Raising a lower bound with T1 and T2 operators, a few at a time: two Cl–O σ bonds of dichlorine monoxide with its Cl1–O and O–Cl3 bonds stretched to 2.55 Å

Dichlorine monoxide (Cl₂O, SMILES ClOCl, with its heavy atoms numbered from the left), with its Cl1–O and O–Cl3 bonds stretched from 1.69 to 2.55 Å. We keep 4 electrons in 4 atom-centred combinations of RHF/6-31G orbitals, and freeze the other 38. They are 1 = p(Cl1→O), 2 = p(O→Cl1), 3 = p(O→Cl3), 4 = p(Cl3→O).

Let a_p and b_p remove an up and a down electron from orbital p, and E_pq = a_p†a_q + b_p†b_q. Then H = Σ h_pq E_pq + ½ Σ (pq|rs) (E_pq E_rs − δ_qr E_ps) is defined by these rounded integrals, with h_pq = h_qp and (pq|rs) = (qp|rs) = (rs|pq). Any others are set to zero. That can drop small repulsion integrals, apart from their mean field, which we add to h. With that and the rounding, this H is only a model of the active space. Energies are in millihartree.
h11 = −1167, h22 = −1858, h33 = −1858, h44 = −1167, h12 = −43, h13 = 2, h14 = −5, h23 = −4, h24 = 2, h34 = −43
(11|11) = 529, (11|22) = 243, (11|33) = 223, (11|44) = 133, (22|22) = 787, (22|33) = 707, (22|44) = 223, (33|33) = 787, (33|44) = 243, (44|44) = 529
(12|12) = 4, (23|23) = 40, (34|34) = 4
(11|24) = 2, (22|12) = −13, (22|13) = 2, (22|24) = 3, (22|34) = −13, (33|12) = −13, (33|13) = 3, (33|24) = 2, (33|34) = −13, (44|13) = 2

E₀ is the lowest energy of this finite-basis H for N↑ = 2 up and N↓ = 2 down electrons. Write u_p = a_p†a_p and d_p = b_p†b_p for the occupations. ⟨H⟩ is linear in the moments, the expectation values of normal-ordered products, which make up the reduced density matrices (RDMs). As H is real, we can take the state to be real, so that a product and its adjoint have the same moment. We also average every state over exchanging up and down, so that ⟨d1⟩ = ⟨u1⟩ and so on. Minimizing ⟨H⟩ over all values of the moments that meet a chosen set of necessary conditions is a semidefinite program, and gives a lower bound (the variational 2-RDM method, or bootstrap).

The N-representability conditions that we impose are:
- Sum rules: ⟨(N↑ − 2)X⟩ = ⟨(N↓ − 2)X⟩ = 0, where X is 1, a_p†a_q or b_p†b_q.
- The square O†O has ⟨O†O⟩ ≥ 0 for every real combination O of the operators in a chosen basis, so that their moment matrix ⟨A†B⟩ is positive semidefinite. It has a block for each way of changing N↑ and N↓, up to exchanging them: a†a (with b†b and 1), a†b, aa, ba, a†a†, a†b†, a and a†. Complete blocks give the P (pair), Q (hole pair) and G (particle–hole) conditions.

For a cubic operator O, the three-body terms cancel in the anticommutator {O†, O} = O†O + OO†, which we take as its square. So ⟨{O†, O}⟩ ≥ 0 is one more condition on the same moments (Erdahl). Cubic operators in the basis get blocks of their own, with entries ⟨{A†, B}⟩. The blocks are a†aa (with b†ba) and b†aa, which if complete give the T2 condition, and aaa and baa, which give T1. As in the T2′ condition, block a†aa can also take linear operators L′ and L″, through ⟨(O + L′)†(O + L′) + (O + L″)(O + L″)†⟩ ≥ 0. We still write this as ⟨{O†, O}⟩, counting L′ and L″ among O's terms and marking them, as in a1′ and a1″.

This H is small enough to diagonalize, so we do that first. To make a trial state, we take the main kets of the exact lowest state, and optimize and round their amplitudes. This trial state, which we don't normalize, gives an upper bound. In its kets, pq creates the singlet pair a_p†b_q† + a_q†b_p†, and pp creates a_p†b_p†.
ψ = 200|12 34⟩ + 64|14 23⟩ + 53|12 33⟩ + 53|22 34⟩ + 40|11 34⟩ + 40|12 44⟩ + 22|11 33⟩ + 22|22 44⟩ + 13|22 33⟩ + 5|11 44⟩ + 5|13 22⟩ + 5|24 33⟩ + 3|11 24⟩ + 3|13 44⟩
Its energy is U ≈ −4372.015, and its correlation energy, counted from the determinant of its most occupied natural orbitals, is 245. The orbitals hold 0.98, 1.02, 1.02 and 0.98 electrons. By the gap we mean U minus the lower bound, and by a gain or loss a rise or fall of the lower bound. We also use E₀ to judge our progress and decide when to stop.

We start with every linear and quadratic operator in the basis. The bound is then −4377.39.

At each step we look for single operators or small groups that would rule out the current minimizer, and shortlist them, mainly by cheap estimates that use ψ. We try each candidate by solving again, and keep the one that raises the bound most per operator. Those that we show or work through are picked afterwards: the winner, and a sample that favours large gains and violations. Choices are made before rounding, and ties or very near ties are broken arbitrarily. Gains, losses and computed bounds follow from the rounded gaps, so a very small gain or loss shows as zero. Moments, matrix entries, weights and other diagnostics are each rounded from unrounded values, so they can disagree in the last digits, or show as zero when small. Numbers are computed in floating point unless they are called proved. Proved bounds are rounded outwards, and the windows between them come from the printed numbers, as do percentages. By the minimizer we mean the optimal moments, taken near their analytic centre if they aren't unique.

In tables, O combines the new operators, and perhaps some already in the basis, so that its square has a negative average at the minimizer.

Steps 1 and 2, showing only what we keep:
step | gap | add | O | ⟨{O†, O}⟩ | in ψ | gain
1 | 5.37 | b1†a4a1, b2†a4a2, b3†a4a3 | b3†a4a3 − 0.9 b2†a4a2 − 0.5 b1†a4a1 | −0.092 | 0.029 | 1.33
2 | 4.04 | b2†a3a1 | b2†a4a2 − 0.7 b2†a3a1 + 0.5 b1†a4a1 | −0.017 | 0.0072 | 0.56

The dual solution is a certificate: it writes ⟨H⟩ as the bound plus nonnegative terms, such as weighted squares. A term's slack is its value in ψ, so the slacks add up to the gap and show where the bound, or ψ, falls short. In a tight certificate, an operator's square can therefore have a large weight only if the operator nearly annihilates ψ. A certificate's split into squares isn't unique, so squares that we quote in different places can come from different splits. If a square averages to −v at the minimizer, forcing it up to zero should raise the bound by about kv²/2, where k is its stiffness. A new operator often gains more than that, since it allows other squares too. One extra solve gives the stiffness of every square: 1/k = gᵀ(∇²Φ)⁻¹g, where g is the gradient of that average with respect to the independent moments, and Φ = −μ Σ log det is the interior-point solver's barrier, summed over the blocks and scalar inequalities, at the central path's point with μ = gap/200.

Step 3. The gap is 3.48. We try 27 candidates, and show 7.
Slack in each block or other part of the certificate, leaving out any that rounds to zero: a†a 1.62, a†b 1.06, ba 0.31, a†b† 0.32, b†aa 0.17.
Terms with most slack, taking at most one from each block: the square of a2†b1 + 0.91 a3†b4 + 0.42 a4†b3 + 0.33 a1†b2 + … with weight 17 has 0.7; the square of u4 + d4 + 0.49 u2 − 1.94 + … with weight 325 has 0.6.
(a) The minimizer has ⟨u1u3⟩ = 0.145 (0.162 in ψ) and ⟨a1†b3†b2a4⟩ = 0.035 (0.020 in ψ; coefficient 0 in ⟨H⟩). For A = b2†a3a1, B = b1†a3a2 and C = b3†a4a3,
⟨{A†, A}⟩ = ⟨u2⟩ + ⟨u1u3⟩ − ⟨u1d2⟩ − ⟨u2d3⟩ = 0.039
⟨{A†, B}⟩ = −⟨a1†b1†b2a2⟩ = −0.0322, ⟨{B†, B}⟩ = ⟨u1⟩ − ⟨u1d2⟩ − ⟨u1d3⟩ + ⟨u2u3⟩ = 0.030
⟨{A†, C}⟩ = ⟨a1†b3†b2a4⟩ = 0.035, ⟨{B†, C}⟩ = ⟨a1†b4†b2a3⟩ = −0.007, ⟨{C†, C}⟩ = ⟨u3⟩ + ⟨u3u4⟩ − ⟨u3d3⟩ − ⟨u3d4⟩ = 0.053
So O = A + 0.8B − 0.5C has ⟨{O†, O}⟩ = −0.0095, against 0.0074 in ψ.
Adding b1†a3a2 would give the enlarged matrix the lowest eigenvalue −0.0053, whose eigenvector's square has stiffness 10000, which suggests a gain of 0.14. It gains 0.38.
(b) The minimizer has ⟨u2d3⟩ = 0.175 (0.197 in ψ), ⟨u2u4⟩ = 0.145 (0.162 in ψ), ⟨a3†b4†b3a4⟩ = 0.418 (0.408 in ψ; coefficient 8 in ⟨H⟩, counting every term with this moment), ⟨u2⟩ = 0.508, ⟨u3⟩ = 0.508, ⟨u4⟩ = 0.492, ⟨u2u3⟩ = 0.336, ⟨u2d4⟩ = 0.359 and ⟨u3d4⟩ = 0.437. For O = b3a4a2 − 0.6 b4a3a2,
⟨{O†, O}⟩ = [1 − ⟨u2⟩ − ⟨u3⟩ − ⟨u4⟩ + ⟨u2u4⟩ + ⟨u2d3⟩ + ⟨u3d4⟩] + 0.36[1 − ⟨u2⟩ − ⟨u3⟩ − ⟨u4⟩ + ⟨u2u3⟩ + ⟨u2d4⟩ + ⟨u3d4⟩] − 1.2⟨a3†b4†b3a4⟩ = 0.249 + 0.225 − 0.502 = −0.028, against 0.0085 in ψ.
Adding b4a3a2 and b3a4a2 would give eigenvalue −0.022 and stiffness 760, so we expect 0.18. They gain 0.18, though neither helps alone.
Gains from other candidates: b1†b4a3 and b1†b3a4 → 0.17; b2†a2a1 → 0.02; b2†a4a3 → 0.09; b3†a3a1 and b4†a4a1 → 0.22; b4a3a2, b3a4a2 and b2a4a3 → 0.31.
We keep b1†a3a2, which takes two electrons from p(O→Cl1) and p(O→Cl3) and puts one into p(Cl1→O).

Step 4. The gap is 3.10. We try 25 candidates, and show 9.
(a) The minimizer has ⟨u1u3⟩ = 0.131 (0.162 in ψ) and ⟨u1d3⟩ = 0.366 (0.340 in ψ). For A = b2†a3a1, B = b1†a3a2, C = b1†a4a2 and D = b1†a4a1,
⟨{A†, A}⟩ = ⟨u2⟩ + ⟨u1u3⟩ − ⟨u1d2⟩ − ⟨u2d3⟩ = 0.0404
⟨{A†, B}⟩ = −⟨a1†b1†b2a2⟩ = −0.0309, ⟨{B†, B}⟩ = ⟨u1⟩ − ⟨u1d2⟩ − ⟨u1d3⟩ + ⟨u2u3⟩ = 0.0312
⟨{A†, C}⟩ = 0, ⟨{B†, C}⟩ = −⟨d1a3†a4⟩ + ⟨u2a3†a4⟩ = 0.0179, ⟨{C†, C}⟩ = ⟨u1⟩ − ⟨u1d2⟩ − ⟨u1d4⟩ + ⟨u2u4⟩ = 0.039
⟨{A†, D}⟩ = −⟨a1†b3†b4a2⟩ = −0.119, ⟨{B†, D}⟩ = ⟨a1†a4†a3a2⟩ = 0.043, ⟨{C†, D}⟩ = −⟨d1a1†a2⟩ + ⟨u4a1†a2⟩ = 0.024, ⟨{D†, D}⟩ = ⟨u1⟩ + ⟨u1u4⟩ − ⟨u1d1⟩ − ⟨u1d4⟩ = 0.66
So O = A + 0.9B − 0.5C + 0.1D has ⟨{O†, O}⟩ = −0.0082, against 0.0056 in ψ.
Adding b1†a4a2 would give eigenvalue −0.0046 and stiffness 11000, so we expect 0.12. It gains 0.29.
(b) The minimizer has ⟨u1d3⟩ = 0.366 (0.340 in ψ) and ⟨a1†a2†a4a3⟩ = 0.015 (0.000 in ψ; coefficient 0 in ⟨H⟩). For A = b3†a2a1, B = b3†a4a3 and C = b2†a4a2,
⟨{A†, A}⟩ = ⟨u3⟩ + ⟨u1u2⟩ − ⟨u1d3⟩ − ⟨u2d3⟩ = 0.001
⟨{A†, B}⟩ = ⟨a1†a2†a4a3⟩ = 0.0153, ⟨{B†, B}⟩ = ⟨u3⟩ + ⟨u3u4⟩ − ⟨u3d3⟩ − ⟨u3d4⟩ = 0.038
⟨{A†, C}⟩ = ⟨a1†b2†b3a4⟩ = 0.017, ⟨{B†, C}⟩ = −⟨a2†b3†b2a3⟩ = 0.091, ⟨{C†, C}⟩ = ⟨u2⟩ + ⟨u2u4⟩ − ⟨u2d2⟩ − ⟨u2d4⟩ = 0.23
So O = A − 0.8B + 0.2C has ⟨{O†, O}⟩ = −0.012, against 0.0092 in ψ.
Adding b3†a2a1 would give eigenvalue −0.0085 and stiffness 900, so we expect 0.03. It gains 0.02. The new minimizer satisfies this square mainly by moving ⟨a1†a2†a4a3⟩ from 0.0153 to 0.0064.
Gains from other candidates: b1†a3a1 → 0.16; b2†a2a1, b3†a3a1 and b4†a4a1 → 0.68; b2†a4a3 → 0.14; b3†a3a1 → 0.01; b3†a3a1 and b4†a4a1 → 0.43; b4†a4a1 → 0.01; b4a3a2 and b3a4a2 → 0.28.
We keep b1†a4a2, which takes two electrons from p(O→Cl1) and p(Cl3→O) and puts one into p(Cl1→O).

Step 5. The gap is 2.812. We try 24 candidates, and show 9.
The off-diagonal moments that lower the minimizer's energy most, relative to ψ, are ⟨a3†a4⟩ = 0.244 (0.237 in ψ; coefficient −172 in ⟨H⟩), ⟨a2†b2†b3a3⟩ = −0.005 (0.000 in ψ; coefficient 80 in ⟨H⟩), ⟨d2a3†a4⟩ = 0.130 (0.124 in ψ; coefficient −52 in ⟨H⟩) and ⟨d3a3†a4⟩ = 0.1378 (0.1345 in ψ; coefficient −52 in ⟨H⟩).
The minimizer has ⟨a1†a2†a4a3⟩ = 0.017 (0.000 in ψ; coefficient 0 in ⟨H⟩) and ⟨u1d3⟩ = 0.367 (0.340 in ψ). For A = b3†a2a1, B = b3†a4a3 and C = b1†a4a1,
⟨{A†, A}⟩ = ⟨u3⟩ + ⟨u1u2⟩ − ⟨u1d3⟩ − ⟨u2d3⟩ = 0.002
⟨{A†, B}⟩ = ⟨a1†a2†a4a3⟩ = 0.017, ⟨{B†, B}⟩ = ⟨u3⟩ + ⟨u3u4⟩ − ⟨u3d3⟩ − ⟨u3d4⟩ = 0.039
⟨{A†, C}⟩ = −⟨a1†b2†b4a3⟩ = −0.028, ⟨{B†, C}⟩ = −⟨a1†b3†b1a3⟩ = −0.159, ⟨{C†, C}⟩ = ⟨u1⟩ + ⟨u1u4⟩ − ⟨u1d1⟩ − ⟨u1d4⟩ = 0.65
So O = A − B − 0.2C has ⟨{O†, O}⟩ = −0.019, against 0.0092 in ψ.
Adding b3†a2a1 would give eigenvalue −0.0089 and stiffness 370, so we expect 0.015. It gains 0.011.
Other candidates:
add | lowest eigenvector of the enlarged matrix | eigenvalue −v | eigenvector's square in ψ | k | kv²/2 | gain
b1†a3a1 | 0.6 b1†a3a2 + 0.6 b2†a3a1 − 0.5 b3†a4a3 − 0.1 b1†a3a1 + … | −0.0012 | 0.0021 | 14000 | 0.010 | 0.040
b2†a2a1 | 0.8 b2†a4a2 + 0.5 b1†a4a1 − 0.4 b2†a2a1 + 0.1 b1†a3a2 + … | −0.012 | 0.015 | 350 | 0.025 | 0.044
b2†a2a1, b3†a3a1, b4†a4a1 | 0.8 b3†a3a1 + 0.4 b4†a4a1 − 0.4 b2†a2a1 + 0.3 b3†a4a3 + … | −0.046 | 0.0045 | 390 | 0.41 | 0.745
b2†a4a3 | 0.7 b2†a4a3 − 0.5 b2†a4a2 − 0.4 b1†a4a1 − 0.2 b3†a4a3 + … | −0.024 | 0.0006 | 690 | 0.20 | 0.167
b3†a3a1, b4†a4a1 | 0.8 b3†a3a1 + 0.5 b4†a4a1 + 0.3 b3†a4a3 − 0.2 b2†a4a2 + … | −0.038 | 0.0046 | 370 | 0.27 | 0.477
b3†a3a2, b4†a4a2 | 0.8 b4†a4a2 + 0.5 b3†a3a2 + 0.09 b1†a3a2 + 0.09 b1†a4a2 + … | −0.030 | 0.0047 | 830 | 0.37 | 0.317
b3†a4a2 | 0.6 b2†a4a2 + 0.5 b1†a4a1 − 0.4 b3†a4a2 + 0.4 b3†a4a3 + … | −0.012 | 0.0088 | 1100 | 0.079 | 0.126
b4a3a2, b3a4a2 | 0.8 b3a4a2 − 0.5 b4a3a2 | −0.031 | 0.0047 | 840 | 0.40 | 0.296
We keep b2†a2a1, b3†a3a1 and b4†a4a1. To see why b3†a3a1 and b4†a4a1 go together, note that (b3†a3a1)†|12 34⟩ = −(b4†a4a1)†|12 34⟩ and (b3†a3a1)†|14 23⟩ = (b4†a4a1)†|12 34⟩. In ψ, |12 34⟩ and |14 23⟩ have amplitudes 200 and 64, so they cancel in the adjoint of b3†a3a1 + 0.68 b4†a4a1. Its square averages to 0.0032 in ψ, against 0.29 for b3†a3a1 alone. The new certificate has b4†a4a1 in the square of b3†a3a1 − 0.71 b3†a4a3 + 0.58 b4†a4a1 + 0.52 b2†a4a2 + …, with weight 15.

Step 6. The gap is 2.067. We try 23 candidates, and show 8.
Terms with most slack: the square of b2†a3a1 + 0.86 b1†a3a2 − 0.28 b3†a4a3 − 0.19 b2†a2a1 + … with weight 93 has 0.5; the square of u4 + d4 − 0.68 u2 − 0.68 d2 + … with weight 137 has 0.44; the square of a2†b2 + a3†b3 + 0.87 a1†b1 + 0.77 a4†b4 + … with weight 4.5 has 0.14.
(a) The minimizer has ⟨a1†b2†b1a3⟩ = −0.03 (0.00 in ψ; coefficient 0 in ⟨H⟩). For A = b2†a4a3, B = b2†a4a2 and C = b1†a4a1,
⟨{A†, A}⟩ = ⟨u2⟩ − ⟨u2d3⟩ − ⟨u2d4⟩ + ⟨u3u4⟩ = 0.003
⟨{A†, B}⟩ = −⟨d2a2†a3⟩ + ⟨u4a2†a3⟩ = 0.003, ⟨{B†, B}⟩ = ⟨u2⟩ + ⟨u2u4⟩ − ⟨u2d2⟩ − ⟨u2d4⟩ = 0.276
⟨{A†, C}⟩ = −⟨a1†b2†b1a3⟩ = 0.034, ⟨{B†, C}⟩ = −⟨a1†b2†b1a2⟩ = −0.402, ⟨{C†, C}⟩ = ⟨u1⟩ + ⟨u1u4⟩ − ⟨u1d1⟩ − ⟨u1d4⟩ = 0.59
So O = A − 0.8B − 0.6C has ⟨{O†, O}⟩ = −0.039, against 0.0022 in ψ.
Adding b2†a4a3 would give eigenvalue −0.024 and stiffness 710, so we expect 0.20. It gains 0.178.
(b) The minimizer has ⟨a2†b3†b4a3⟩ = 0.002 (−0.002 in ψ; coefficient 0 in ⟨H⟩) and ⟨u2d4⟩ = 0.345 (0.340 in ψ). For A = b4†a2a1, B = b3†a3a1 and C = b4†a4a1,
⟨{A†, A}⟩ = ⟨u4⟩ + ⟨u1u2⟩ − ⟨u1d4⟩ − ⟨u2d4⟩ = 0.0000
⟨{A†, B}⟩ = −⟨a2†b3†b4a3⟩ = −0.0024, ⟨{B†, B}⟩ = ⟨u3⟩ + ⟨u1u3⟩ − ⟨u1d3⟩ − ⟨u3d3⟩ = 0.277
⟨{A†, C}⟩ = ⟨u1a2†a4⟩ − ⟨d4a2†a4⟩ = −0.0037, ⟨{B†, C}⟩ = −⟨a3†b4†b3a4⟩ = −0.405, ⟨{C†, C}⟩ = ⟨u4⟩ + ⟨u1u4⟩ − ⟨u1d4⟩ − ⟨u4d4⟩ = 0.592
So O = A + 0.8B + 0.54C has ⟨{O†, O}⟩ = −0.0078, against 0.0024 in ψ.
Adding b4†a2a1 would give eigenvalue −0.0053 and stiffness 1200, so we expect 0.017. It gains 0.056.
Gains from other candidates: b1†a3a1 → 0.047; b1†a4a3 → 0.097; b3†a4a2 → 0.168; b4†a3a1 → 0.020; b4†a4a3 → 0.006; b4a2a1, b1a4a2 and b4a4a3 → 0.033.
We keep b2†a4a3, which takes two electrons from p(O→Cl3) and p(Cl3→O) and puts one into p(O→Cl1).

Step 7. The gap is 1.889. We try 23 candidates.
As a check, we then solve for each operator not yet in block b†aa, with these gains: b1†a2a1 → 0.005; b1†a3a1 → 0.076; b1†a4a3 → 0.127; b2†a4a1 → 0.066; b2†a3a2 → 0.063; b3†a2a1 → 0.009; b3†a4a1 → 0.015; b3†a3a2 → 0.003; b3†a4a2 → 0.013; b4†a2a1 → 0.055; b4†a3a1 → 0.008; b4†a3a2 → 0.006; b4†a4a2 → 0.007; b4†a4a3 → 0.002.
And for each not yet in block baa: b1a2a1 → 0.029; b2a2a1 → 0.000; b3a2a1 → 0.000; b4a2a1 → 0.000; b1a3a1 → 0.000; b2a3a1 → 0.000; b3a3a1 → 0.000; b4a3a1 → 0.000; b1a4a1 → 0.000; b2a4a1 → 0.000; b3a4a1 → 0.000; b4a4a1 → 0.000; b1a3a2 → 0.000; b2a3a2 → 0.000; b3a3a2 → 0.000; b4a3a2 → 0.000; b1a4a2 → 0.000; b2a4a2 → 0.000; b3a4a2 → 0.000; b4a4a2 → 0.000; b1a4a3 → 0.000; b2a4a3 → 0.000; b3a4a3 → 0.000; b4a4a3 → 0.000.
The best of these is also the best of our candidates. We keep b1†a4a3, which takes two electrons from p(O→Cl3) and p(Cl3→O) and puts one into p(Cl1→O). The new certificate has b1†a4a3 in the square of b1†a4a3 − 0.08 b2†a2a1 − 0.06 b4†a4a1 − 0.05 b3†a3a1 + …, with weight 215.

Step 8. The gap is 1.762. We try 23 candidates, and show 7.
(a) The minimizer has ⟨a2†b3†b4a3⟩ = −0.006 (−0.002 in ψ; coefficient 0 in ⟨H⟩) and ⟨u1a2†a4⟩ = −0.004 (−0.008 in ψ; coefficient 8 in ⟨H⟩). For A = b4†a2a1, B = b3†a3a1 and C = b4†a4a1,
⟨{A†, A}⟩ = ⟨u4⟩ + ⟨u1u2⟩ − ⟨u1d4⟩ − ⟨u2d4⟩ = 0.000
⟨{A†, B}⟩ = −⟨a2†b3†b4a3⟩ = 0.0059, ⟨{B†, B}⟩ = ⟨u3⟩ + ⟨u1u3⟩ − ⟨u1d3⟩ − ⟨u3d3⟩ = 0.283
⟨{A†, C}⟩ = ⟨u1a2†a4⟩ − ⟨d4a2†a4⟩ = 0.0001, ⟨{B†, C}⟩ = −⟨a3†b4†b3a4⟩ = −0.407, ⟨{C†, C}⟩ = ⟨u4⟩ + ⟨u1u4⟩ − ⟨u1d4⟩ − ⟨u4d4⟩ = 0.585
So O = A − 0.8B − 0.6C has ⟨{O†, O}⟩ = −0.0086, against 0.0036 in ψ.
Adding b4†a2a1 would give eigenvalue −0.0062 and stiffness 130, so we expect 0.002. It gains 0.023.
(b) The minimizer has ⟨u2⟩ = 0.5124 (0.5090 in ψ) and ⟨u1d2⟩ = 0.4340 (0.4367 in ψ). For A = b1a2a1 and B = b1a4a3,
⟨{A†, A}⟩ = 1 − 2⟨u1⟩ − ⟨u2⟩ + ⟨u1u2⟩ + ⟨u1d1⟩ + ⟨u1d2⟩ = 0.0001
⟨{A†, B}⟩ = ⟨a1†a2†a4a3⟩ = 0.0086, ⟨{B†, B}⟩ = 1 − ⟨u1⟩ − ⟨u3⟩ − ⟨u4⟩ + ⟨u1d3⟩ + ⟨u1d4⟩ + ⟨u3u4⟩ = 0.06
So O = A − 0.1B has ⟨{O†, O}⟩ = −0.0010, against 0.00076 in ψ.
Adding b1a2a1 and b1a4a3 would give eigenvalue −0.0011 and stiffness 41000, so we expect 0.025. They gain 0.046, though neither helps alone.
Gains from other candidates: b1†a3a1 → 0.130; b1†a3a1 and b2†a3a2 → 0.178; b2†a4a1 → 0.126; b3†a2a1 → 0.007; b3†a3a2 → 0.066.
We keep b1†a3a1, which takes two electrons from p(Cl1→O) and p(O→Cl3) and puts one into p(Cl1→O).

Step 9. The gap is 1.632. We try 23 candidates, and show 8.
(a) The minimizer has ⟨a2†b3†b4a3⟩ = 0.006 (−0.002 in ψ; coefficient 0 in ⟨H⟩) and ⟨d1a2†a4⟩ = 0.004 (−0.006 in ψ; coefficient 8 in ⟨H⟩). For A = b3†a3a1, B = b2†a4a1, C = b4†a4a1 and D = b1†a4a2,
⟨{A†, A}⟩ = ⟨u3⟩ + ⟨u1u3⟩ − ⟨u1d3⟩ − ⟨u3d3⟩ = 0.278
⟨{A†, B}⟩ = −⟨a2†b3†b4a3⟩ = −0.0061, ⟨{B†, B}⟩ = ⟨u2⟩ + ⟨u1u4⟩ − ⟨u1d2⟩ − ⟨u2d4⟩ = 0.032
⟨{A†, C}⟩ = −⟨a3†b4†b3a4⟩ = −0.404, ⟨{B†, C}⟩ = ⟨a2†a4⟩ − ⟨d1a2†a4⟩ − ⟨d4a2†a4⟩ = −0.011, ⟨{C†, C}⟩ = ⟨u4⟩ + ⟨u1u4⟩ − ⟨u1d4⟩ − ⟨u4d4⟩ = 0.587
⟨{A†, D}⟩ = 0, ⟨{B†, D}⟩ = −⟨a1†b1†b2a2⟩ = −0.033, ⟨{C†, D}⟩ = −⟨a1†b1†b4a2⟩ = −0.002, ⟨{D†, D}⟩ = ⟨u1⟩ − ⟨u1d2⟩ − ⟨u1d4⟩ + ⟨u2u4⟩ = 0.041
So O = A + 0.8B + 0.7C + 0.6D has ⟨{O†, O}⟩ = −0.020, against 0.0063 in ψ.
Adding b2†a4a1 would give eigenvalue −0.015 and stiffness 460, so we expect 0.052. It gains 0.335.
(b) The minimizer has ⟨a1†a3†a4a2⟩ = 0.085 (0.072 in ψ; coefficient 0 in ⟨H⟩) and ⟨u3d3⟩ = 0.048 (0.044 in ψ). For A = b3†a3a1, B = b4†a4a1 and C = b3†a4a2,
⟨{A†, A}⟩ = ⟨u3⟩ + ⟨u1u3⟩ − ⟨u1d3⟩ − ⟨u3d3⟩ = 0.27826
⟨{A†, B}⟩ = −⟨a3†b4†b3a4⟩ = −0.40377, ⟨{B†, B}⟩ = ⟨u4⟩ + ⟨u1u4⟩ − ⟨u1d4⟩ − ⟨u4d4⟩ = 0.58665
⟨{A†, C}⟩ = ⟨a1†a3†a4a2⟩ = 0.08462, ⟨{B†, C}⟩ = −⟨a1†b3†b4a2⟩ = −0.1179, ⟨{C†, C}⟩ = ⟨u3⟩ + ⟨u2u4⟩ − ⟨u2d3⟩ − ⟨u3d4⟩ = 0.0437
So O = A + 0.65B − 0.2C has ⟨{O†, O}⟩ = −0.00023, against 0.00082 in ψ.
Adding b3†a4a2 would give eigenvalue −0.00053 and stiffness 33000, so we expect 0.005. It gains 0.014.
Gains from other candidates: b2†a3a2 → 0.048; b4†a2a1 → 0.042; b4†a4a3 → 0.022; b1a2a1 and b3a4a1 → 0.023; b1a2a1 and b1a4a3 → 0.044; b2a4a1 and b4a4a3 → 0.020.
We keep b2†a4a1, which takes two electrons from p(Cl1→O) and p(Cl3→O) and puts one into p(O→Cl1).

Step 10. The gap is 1.297. We try 22 candidates, and show 7.
(a) The minimizer has ⟨u2d4⟩ = 0.3430 (0.3402 in ψ) and ⟨a1†b2†b3a4⟩ = 0.012 (0.000 in ψ; coefficient 0 in ⟨H⟩). For A = b4†a2a1, B = b2†a4a1 and C = b1†a3a1,
⟨{A†, A}⟩ = ⟨u4⟩ + ⟨u1u2⟩ − ⟨u1d4⟩ − ⟨u2d4⟩ = 0.00030
⟨{A†, B}⟩ = −⟨a2†b2†b4a4⟩ = −0.0002, ⟨{B†, B}⟩ = ⟨u2⟩ + ⟨u1u4⟩ − ⟨u1d2⟩ − ⟨u2d4⟩ = 0.033
⟨{A†, C}⟩ = −⟨a1†b2†b3a4⟩ = −0.0123, ⟨{B†, C}⟩ = −⟨a1†b4†b3a2⟩ = −0.040, ⟨{C†, C}⟩ = ⟨u1⟩ + ⟨u1u3⟩ − ⟨u1d1⟩ − ⟨u1d3⟩ = 0.28
So O = A + 0.1B + 0.05C has ⟨{O†, O}⟩ = −0.00034, against 0.00077 in ψ.
Adding b4†a2a1 would give eigenvalue −0.0012 and stiffness 20000, so we expect 0.014. It gains 0.039.
(b) The minimizer has ⟨a1†b3†b2a4⟩ = 0.034 (0.020 in ψ; coefficient 0 in ⟨H⟩). For A = b4†a3a1, B = b3†a4a1, C = b1†a2a1 and D = b3†a3a1,
⟨{A†, A}⟩ = ⟨u4⟩ + ⟨u1u3⟩ − ⟨u1d4⟩ − ⟨u3d4⟩ = 0.0400
⟨{A†, B}⟩ = −⟨a3†b3†b4a4⟩ = −0.0328, ⟨{B†, B}⟩ = ⟨u3⟩ + ⟨u1u4⟩ − ⟨u1d3⟩ − ⟨u3d4⟩ = 0.0315
⟨{A†, C}⟩ = −⟨a1†b3†b2a4⟩ = −0.0337, ⟨{B†, C}⟩ = −⟨a1†b4†b2a3⟩ = 0.0143, ⟨{C†, C}⟩ = ⟨u1⟩ + ⟨u1u2⟩ − ⟨u1d1⟩ − ⟨u1d2⟩ = 0.058
⟨{A†, D}⟩ = ⟨a3†a4⟩ − ⟨d1a3†a4⟩ − ⟨d3a3†a4⟩ = −0.010, ⟨{B†, D}⟩ = ⟨u1a3†a4⟩ − ⟨d3a3†a4⟩ = −0.017, ⟨{C†, D}⟩ = −⟨a1†b3†b2a3⟩ = −0.005, ⟨{D†, D}⟩ = ⟨u3⟩ + ⟨u1u3⟩ − ⟨u1d3⟩ − ⟨u3d3⟩ = 0.28
So O = A + 0.9B + 0.4C + 0.1D has ⟨{O†, O}⟩ = −0.0036, against 0.0021 in ψ.
Adding b1†a2a1, b3†a4a1 and b4†a3a1 would give eigenvalue −0.0047 and stiffness 280, so we expect 0.003. They gain 0.297, and separately they gain 0.064, 0.022 and 0.038.
Gains from other candidates: b1†a2a1 → 0.064; b2†a3a2 → 0.056; b3†a4a1, b3†a3a2 and b4†a3a1 → 0.293; b4†a3a1 → 0.038; b1a2a1 and b1a4a3 → 0.024.
We keep b1†a2a1, b3†a4a1 and b4†a3a1.

Step 11. The gap is 1.000. We try 15 candidates, and show 7.
Terms with most slack: the square of b3†a4a3 + 0.85 b2†a2a1 − 0.84 b2†a4a2 − 0.66 b3†a3a1 + … with weight 33 has 0.29; the square of u2 + d2 + 0.98 u3 − 1.6 + … with weight 151 has 0.26.
(a) The minimizer has ⟨a1†b3†b2a4⟩ = 0.032 (0.020 in ψ; coefficient 0 in ⟨H⟩) and ⟨u1d3⟩ = 0.345 (0.340 in ψ). For A = b3†a4a1, B = b4†a3a1, C = b3†a4a2 and D = b1†a2a1,
⟨{A†, A}⟩ = ⟨u3⟩ + ⟨u1u4⟩ − ⟨u1d3⟩ − ⟨u3d4⟩ = 0.0324
⟨{A†, B}⟩ = −⟨a3†b3†b4a4⟩ = −0.0325, ⟨{B†, B}⟩ = ⟨u4⟩ + ⟨u1u3⟩ − ⟨u1d4⟩ − ⟨u3d4⟩ = 0.0394
⟨{A†, C}⟩ = ⟨u4a1†a2⟩ − ⟨d3a1†a2⟩ = −0.0145, ⟨{B†, C}⟩ = 0, ⟨{C†, C}⟩ = ⟨u3⟩ + ⟨u2u4⟩ − ⟨u2d3⟩ − ⟨u3d4⟩ = 0.040
⟨{A†, D}⟩ = −⟨a1†b4†b2a3⟩ = 0.0162, ⟨{B†, D}⟩ = −⟨a1†b3†b2a4⟩ = −0.0316, ⟨{C†, D}⟩ = ⟨a1†b3†b1a4⟩ = −0.008, ⟨{D†, D}⟩ = ⟨u1⟩ + ⟨u1u2⟩ − ⟨u1d1⟩ − ⟨u1d2⟩ = 0.058
So O = A + B + 0.4C + 0.3D has ⟨{O†, O}⟩ = −0.0043, against 0.0035 in ψ.
Adding b3†a4a2 would give eigenvalue −0.0023 and stiffness 15000, so we expect 0.040. It gains 0.088.
(b) The minimizer has ⟨u1d3⟩ = 0.345 (0.340 in ψ). For A = b1†a4a3, B = b1†a2a1 and C = b4†a4a2,
⟨{A†, A}⟩ = ⟨u1⟩ − ⟨u1d3⟩ − ⟨u1d4⟩ + ⟨u3u4⟩ = 0.00023
⟨{A†, B}⟩ = ⟨a1†a2†a4a3⟩ = 0.00240, ⟨{B†, B}⟩ = ⟨u1⟩ + ⟨u1u2⟩ − ⟨u1d1⟩ − ⟨u1d2⟩ = 0.0580
⟨{A†, C}⟩ = −⟨a1†b2†b3a4⟩ = −0.00312, ⟨{B†, C}⟩ = ⟨a1†b4†b1a4⟩ = −0.1235, ⟨{C†, C}⟩ = ⟨u4⟩ + ⟨u2u4⟩ − ⟨u2d4⟩ − ⟨u4d4⟩ = 0.280
So O = A − 0.28B − 0.11C has ⟨{O†, O}⟩ = −0.00010, against 0.00061 in ψ.
Adding b4†a4a2 would give eigenvalue −0.00055 and stiffness 17000, so we expect 0.003. It gains 0.020.
Gains from other candidates: b2†a3a2 → 0.044; b3†a4a2, b4†a3a2 and b4†a4a2 → 0.143; b4†a3a2 → 0.073; b4†a4a3 → 0.019; b4a3a1, b3a4a1 and b3a4a3 → 0.004.
We keep b3†a4a2, which takes two electrons from p(O→Cl1) and p(Cl3→O) and puts one into p(O→Cl3).

Step 12. The gap is 0.912. We try 20 candidates, and show 8.
(a) The minimizer has ⟨u1d3⟩ = 0.345 (0.340 in ψ) and ⟨u1u3⟩ = 0.1595 (0.1623 in ψ). For A = b3†a3a1, B = b4†a4a1, C = b4†a4a3 and D = b1†a3a1,
⟨{A†, A}⟩ = ⟨u3⟩ + ⟨u1u3⟩ − ⟨u1d3⟩ − ⟨u3d3⟩ = 0.27799
⟨{A†, B}⟩ = −⟨a3†b4†b3a4⟩ = −0.40467, ⟨{B†, B}⟩ = ⟨u4⟩ + ⟨u1u4⟩ − ⟨u1d4⟩ − ⟨u4d4⟩ = 0.59046
⟨{A†, C}⟩ = ⟨a1†b4†b3a4⟩ = 0.00454, ⟨{B†, C}⟩ = ⟨u4a1†a3⟩ − ⟨d4a1†a3⟩ = −0.00062, ⟨{C†, C}⟩ = ⟨u4⟩ + ⟨u3u4⟩ − ⟨u3d4⟩ − ⟨u4d4⟩ = 0.0587
⟨{A†, D}⟩ = ⟨a1†a3⟩ − ⟨d1a1†a3⟩ − ⟨d3a1†a3⟩ = −0.00112, ⟨{B†, D}⟩ = −⟨a1†b4†b3a4⟩ = −0.0045, ⟨{C†, D}⟩ = ⟨a1†b4†b1a4⟩ = −0.1221, ⟨{D†, D}⟩ = ⟨u1⟩ + ⟨u1u3⟩ − ⟨u1d1⟩ − ⟨u1d3⟩ = 0.279
So O = A + 0.68B − 0.4C − 0.16D has ⟨{O†, O}⟩ = −0.00038, against 0.0042 in ψ.
Adding b4†a4a3 would give eigenvalue −0.0018 and stiffness 2300, so we expect 0.004. It gains 0.025.
(b) The minimizer has ⟨a1†b4†b3a4⟩ = 0.0045 (0.0019 in ψ; coefficient 0 in ⟨H⟩) and ⟨u3d4⟩ = 0.4346 (0.4367 in ψ). For A = b3a4a3, B = b4a3a1 and C = b3a4a1,
⟨{A†, A}⟩ = 1 − 2⟨u3⟩ − ⟨u4⟩ + ⟨u3u4⟩ + ⟨u3d3⟩ + ⟨u3d4⟩ = 0.0009
⟨{A†, B}⟩ = −⟨a1†b4†b3a4⟩ = −0.0045, ⟨{B†, B}⟩ = 1 − ⟨u1⟩ − ⟨u3⟩ − ⟨u4⟩ + ⟨u1u3⟩ + ⟨u1d4⟩ + ⟨u3d4⟩ = 0.2787
⟨{A†, C}⟩ = −⟨a1†a3⟩ + ⟨u4a1†a3⟩ + ⟨d3a1†a3⟩ = −0.0013, ⟨{B†, C}⟩ = ⟨a3†b4†b3a4⟩ = 0.4047, ⟨{C†, C}⟩ = 1 − ⟨u1⟩ − ⟨u3⟩ − ⟨u4⟩ + ⟨u1u4⟩ + ⟨u1d3⟩ + ⟨u3d4⟩ = 0.590
So O = A + 0.8B − 0.56C has ⟨{O†, O}⟩ = −0.0041, against 0.0023 in ψ.
Adding b4a3a1, b3a4a1 and b3a4a3 would give eigenvalue −0.0021 and stiffness 1700, so we expect 0.004. They gain 0.004, though none of them helps alone.
Gains from other candidates: b2†a3a2 → 0.057; b2†a3a2 and b4†a4a3 → 0.063; b3†a3a2 and b4†a4a2 → 0.050; b4†a3a2 → 0.051; b4†a4a2 → 0.031; b4a2a1, b2a4a1 and b1a4a2 → 0.001.
We keep b2†a3a2, which takes two electrons from p(O→Cl1) and p(O→Cl3) and puts one into p(O→Cl1). Note that b1†a4a2|22 44⟩ = −b2†a3a2|12 34⟩. These kets have amplitudes 22 and 200 in ψ, so they cancel in b1†a4a2 + 0.11 b2†a3a2. Its square averages to 0.024 in ψ, against 0.037 for b1†a4a2 alone. The new certificate has b2†a3a2 in the square of b1†a4a2 + 0.85 b2†a4a1 − 0.85 b4†a3a1 + 0.19 b2†a3a2 + …, with weight 67.

Step 13. The gap is 0.855. We try 13 candidates, and show 7.
add | eigenvector | −v | in ψ | k | kv²/2 | gain
b3†a2a1 | 0.6 b3†a2a1 − 0.4 b2†a3a1 + 0.4 b2†a4a2 − 0.3 b3†a4a3 + … | −0.00050 | 0.0010 | 82000 | 0.010 | 0.017
b3†a3a2 | 0.6 b4†a3a1 + 0.5 b3†a4a1 + 0.3 b1†a4a3 + 0.1 b3†a3a2 + … | −0.00034 | 0.00018 | 100000 | 0.006 | 0.019
b3†a3a2, b4†a4a2, b4†a4a3 | 0.5 b2†a3a2 + 0.5 b1†a3a1 − 0.4 b4†a4a3 + 0.3 b3†a3a2 + … | −0.00071 | 0.000070 | 4900 | 0.001 | 0.038
b4†a2a1 | 0.8 b4†a2a1 + 0.4 b4†a3a1 + 0.3 b3†a4a1 − 0.2 b1†a3a1 + … | −0.00058 | 0.00027 | 140000 | 0.024 | 0.049
b4†a3a2 | 0.6 b2†a4a3 − 0.5 b3†a4a2 − 0.5 b4†a3a2 − 0.3 b2†a2a1 + … | −0.00060 | 0.00028 | 77000 | 0.014 | 0.022
b4†a4a3 | 0.5 b2†a3a2 + 0.5 b1†a3a1 − 0.5 b4†a4a3 + 0.3 b1†a4a2 + … | −0.00043 | 0.000090 | 6900 | 0.001 | 0.006
b4a3a1, b3a4a1, b4a4a3 | 0.9 b4a4a3 − 0.4 b4a3a1 + 0.3 b3a4a1 | −0.00040 | 0.00013 | 52000 | 0.004 | 0.010
We keep b4†a2a1, which takes two electrons from p(Cl1→O) and p(O→Cl1) and puts one into p(Cl3→O).

Step 14. The gap is 0.806. We try 10 candidates, and show 7.
Slack by part: a†a 0.17, a†b 0.02, ba 0.12, a†b† 0.09, b†aa 0.41.
Gains from some candidates: b3†a2a1 → 0.010; b3†a3a2 → 0.014; b4†a3a2 → 0.019; b4†a4a2 → 0.019; b4†a4a3 → 0.009; b4a2a1, b2a4a1 and b1a4a2 → 0.002; b4a3a1, b3a4a1 and b1a4a3 → 0.000.
A larger group can help where its members can't. So when progress is slow, we may also add many of a block's operators at once, and repeatedly drop those that the certificate needs least. Of the groups along the way that are small enough for one step (never over 14) and keep over 15% of the gain that the pruning starts with, we take the one that gains most per operator. Blocks that are hardly violated or lack fewer than four operators are left out. A dash means that the operators added gain too little to be worth pruning, or that pruning left no such group. In block a†aa the pruning starts from only 64 of the missing operators.
block | lowest eigenvalue if complete | missing operators | gain from all | group left by pruning | its gain | per operator
a†aa | −0.025 | 96 | 0.490 | u2a3, b1†b3a2, b1†b2a3, b2†b3a2, b2†b1a3, d3a3, d4a3, d4a4, a4′, a4″ | 0.276 | 0.028
b†aa | −0.0013 | 5 | 0.058 | b3†a2a1, b3†a3a2, b4†a4a3 | 0.051 | 0.017
baa | −0.0013 | 24 | 0.058 | b1a2a1, b2a2a1, b4a2a1, b1a3a1, b2a3a1, b3a3a1, b3a4a1, b4a4a1, b2a3a2, b3a3a2, b3a4a2, b4a4a2 | 0.028 | 0.0023
We keep u2a3, b1†b3a2, b1†b2a3, b2†b3a2, b2†b1a3, d3a3, d4a3, d4a4, a4′ and a4″.

With 29 operators added, the bound is −4372.545 and the gap is 0.530. We stop here to keep the program small.

To judge what completing one block would gain, we can add up kv²/2 over the negative eigenvectors that it would have at the last minimizer:
block | lowest eigenvalue | Σ kv²/2 | gain
a†aa | −0.0059 | 0.28 | 0.214
b†aa | −0.0011 | 0.006 | 0.029
aaa | 0 | 0 | 0.000
baa | −0.0011 | 0.006 | 0.029
Completing every cubic block would leave a gap of 0.312.

To see which of the first 13 choices still matter, we take each out of the final basis in turn:
operators | gain when added | loss if removed now
b1†a4a1, b2†a4a2, b3†a4a3 | 1.33 | 0.404
b2†a3a1 | 0.56 | 0.252
b1†a3a2 | 0.38 | 0.011
b1†a4a2 | 0.29 | 0.113
b2†a2a1, b3†a3a1, b4†a4a1 | 0.745 | 0.846
b2†a4a3 | 0.178 | 0.015
b1†a4a3 | 0.127 | 0.040
b1†a3a1 | 0.130 | 0.043
b2†a4a1 | 0.335 | 0.112
b1†a2a1, b3†a4a1, b4†a3a1 | 0.297 | 0.429
b3†a4a2 | 0.088 | 0.105
b2†a3a2 | 0.057 | 0.023
b4†a2a1 | 0.049 | 0.022

The sum-of-squares certificate for the conditions that we chose, rounded to rational numbers and verified in exact arithmetic, proves E₀ ≥ −4372.545. These are some of its main squares:
weight | operator | slack
204 | u3 + d3 + 0.97 u2 − 2 + … | 0.13
103 | b1†a4a2 + 0.94 b2†a4a1 + 0.26 b4†a2a1 + 0.19 b2†a3a1 + … | 0.02
93 | b3†a4a1 + b4†a3a1 + 0.27 b1†a2a1 + 0.22 b4†a2a1 + … | 0.03
43 | a4″ − 0.94 d4a4 − 0.46 b1†b3a2 + 0.33 d3a3 + … | 0.17
32 | b3†a4a3 − 0.74 b3†a3a1 + 0.57 b2†a2a1 − 0.55 b2†a4a2 + … | 0.02
15 | b2†a4a2 + 0.64 b1†a4a1 + 0.6 b3†a3a1 − 0.55 b2†a4a3 + … | 0.01
Note that b3†a4a3|14 23⟩ = b2†a4a2|12 34⟩. These kets have amplitudes 64 and 200 in ψ, so they cancel in b3†a4a3 − 0.32 b2†a4a2. Its square averages to 0.0092 in ψ, against 0.057 for b3†a4a3 alone.
Note that (b2†a4a2)†|12 34⟩ = −(b1†a4a1)†|12 34⟩ and (b2†a4a2)†|14 23⟩ = (b1†a4a1)†|12 34⟩. In ψ, |12 34⟩ and |14 23⟩ have amplitudes 200 and 64, so they cancel in the adjoint of b2†a4a2 + 0.68 b1†a4a1. Its square averages to 0.0032 in ψ, against 0.29 for b2†a4a2 alone.

With the trial state, we have proved −4372.545 ≤ E₀ ≤ −4372.015, a window of 0.530, or 0.22% of ψ's correlation energy. Our earlier diagonalization gave E₀ ≈ −4372.055, so the lower bound is off by 0.490 and the upper by 0.040.